Density-matrix conditions for a C₉H₉ cation with one heptagon in the Hubbard model

The neutral parent is C₉H₉, with the SMILES [CH2]C1=CC=CC=CC1=C. Its nine carbons, numbered in that order, have one π orbital each, and the nine bonds are 1–2–…–9 and 2–8. The Hamiltonian is H = −t Σ hᵢⱼ + U Σ nᵢ↑nᵢ↓, where hᵢⱼ = Σσ (c†ᵢσ cⱼσ + h.c.) hops along a bond. Here t = 1 and U = 1, so energies are in units of t.

We bound E₀, the lowest energy of this finite lattice model with eight π electrons and any spin, by minimizing ⟨H⟩ under conditions that every two-electron density matrix obeys. The dual solutions are verified in interval arithmetic.

Bounds are rounded outwards (lower ones down, upper ones up). Gaps, gains and their percentages come from the printed numbers.

The Hückel levels are −2.180, −1.488, −1.356, −0.477, 0, 0.738, 0.846, 1.822 and 2.095, so eight free electrons close a shell below a gap of 0.477. The best determinant found gives E₀ ≤ −9.2075 and a Lanczos vector of spin 0 over 15,876 determinants gives E₀ ≤ −9.3809, a correlation energy of 0.1734.

Averaged over spin rotations and the symmetry (1↔9, 2↔8, 3↔7, 4↔6), the one- and two-electron density matrices have 906 distinct entries, which fix ⟨H⟩ and are tied by ⟨Σnᵢ⟩ = 8 and ⟨c†c(Σnᵢ − 8)⟩ = 0. Condition D asks for ⟨A†A⟩ ≥ 0 for every combination A of products cc, which gives blocks of 45 singlet and 36 triplet pairs. Alone, it lets all 28 electron pairs take the ground state of two electrons with the one-body terms divided by 7. That energy is at least −0.5766 for a singlet and −0.5240 for a triplet, so E₀ ≥ 28×(−0.5766) = −16.1448. This puts 7.17 electrons in one orbital.

Q does the same for c†c†, and G for c†c less a constant, with 81 charge and 81 spin operators. T1 and T2 ask for ⟨A†A + AA†⟩ ≥ 0 with A made of ccc or of c†cc, in which three-electron terms cancel. Here their terms lie on at most two atoms or on one of the 11 connected triples. Symmetry splits the blocks further.

conditions | largest block | seconds | E₀ ≥ | gap/correlation energy
DQ | 25 | 1.4 | −9.817 | 251%
DG | 41 | 3.3 | −9.4284 | 27%
DQG | 41 | 3.7 | −9.4155 | 20%
DQG + T1 | 47 | 4.7 | −9.4108 | 17%
DQG + T2 terms within a bond | 41 | 4.3 | −9.4155 | 20%
DQG + T2 terms on any two atoms | 113 | 6.1 | −9.4077 | 15%
DQG + T1 + T2 | 146 | 11 | −9.3977 | 9.7%

The optima found violate the missing conditions by these lowest eigenvalues, for A with a unit vector of coefficients over distinct products of spin orbitals.

optimum | Q (singlet, triplet) | G (charge, spin) | T1 (spin ½, 3/2) | T2 (spin ½, 3/2)
D | −2.8, −2.8 | −4.6, −22 | −2.4, −1.7 | −11, −11
DQ | imposed | −0.12, −0.12 | −0.042, −0.013 | −0.16, −0.11
DG | −0.025, −0.0019 | imposed | −0.0079, ≥ 0 | −0.010, −0.0021
DQG | imposed | imposed | −0.0015, ≥ 0 | −0.0027, −0.0018
DQG + T1 | imposed | imposed | imposed | −0.0019, −0.0018

A most violated T2 operator at the DQG optimum has 25%, 67% and 8% of its weight on one, two and three atoms. Of the 0.0178 that T1 and T2 gain together, T1 alone brings 26% and T2 within bonds 0%. Taking one block out of DQG lowers its unrounded bound by 0.116 for G's spin block, 0.020 for G's charge block, 0.014 for D's singlets, 0.012 for Q's singlets and 0.005 for D's triplets, and by under 0.001 for Q's triplets. Some of the uncertified optimal moments compare with the symmetry-averaged trial state's as follows.

moment | DQ | DQG | all five | trial state
⟨n₁⟩ | 0.894 | 0.899 | 0.900 | 0.902
⟨n₂⟩ | 0.959 | 0.962 | 0.963 | 0.964
⟨n₃⟩ | 0.807 | 0.799 | 0.799 | 0.796
⟨n₄⟩ | 0.937 | 0.940 | 0.939 | 0.941
⟨n₅⟩ | 0.807 | 0.799 | 0.798 | 0.794
⟨n₁↑n₁↓⟩ | 0.090 | 0.131 | 0.135 | 0.140
⟨n₂↑n₂↓⟩ | 0.120 | 0.193 | 0.199 | 0.203
⟨n₃↑n₃↓⟩ | 0.058 | 0.119 | 0.124 | 0.128
⟨n₄↑n₄↓⟩ | 0.112 | 0.182 | 0.185 | 0.189
⟨n₅↑n₅↓⟩ | 0.058 | 0.122 | 0.127 | 0.129
⟨h₁₂⟩ | 1.477 | 1.462 | 1.466 | 1.476
⟨h₂₃⟩ | 0.970 | 1.001 | 1.000 | 0.997
⟨h₂₈⟩ | 0.687 | 0.736 | 0.739 | 0.732
⟨h₃₄⟩ | 1.335 | 1.349 | 1.353 | 1.359
⟨h₄₅⟩ | 1.190 | 1.214 | 1.216 | 1.217
⟨S₁·S₂⟩ | −0.438 | −0.269 | −0.265 | −0.264
⟨S₂·S₃⟩ | −0.201 | −0.119 | −0.114 | −0.110
⟨S₂·S₈⟩ | −0.101 | −0.066 | −0.062 | −0.059
⟨S₃·S₄⟩ | −0.361 | −0.215 | −0.213 | −0.211
natural occupation 3 | 1.968 | 1.981 | 1.984 | 1.983
natural occupation 4 | 1.937 | 1.905 | 1.908 | 1.931
natural occupation 5 | 0.032 | 0.080 | 0.080 | 0.065
natural occupation 6 | 0.032 | 0.021 | 0.017 | 0.016

As U varies, the first three rungs give these lower bounds.

U | best determinant | trial spin | E₀ ≤ | DQ | DG | DQG | last gap/correlation energy
−4 | −19.875 | 0 | −21.035 | −112.935 | −21.451 | −21.389 | 31%
1 | −9.2075 | 0 | −9.3809 | −9.817 | −9.4284 | −9.4155 | 20%
2 | −7.537 | 0 | −8.091 | −9.183 | −8.290 | −8.243 | 27%
4 | −5.030 | 0 | −6.300 | −8.502 | −6.948 | −6.825 | 41%
8 | −3.242 | 0 | −4.549 | −7.922 | −5.905 | −5.657 | 85%
16 | −2.499 | 0 | −3.394 | −7.523 | −5.357 | −4.988 | 178%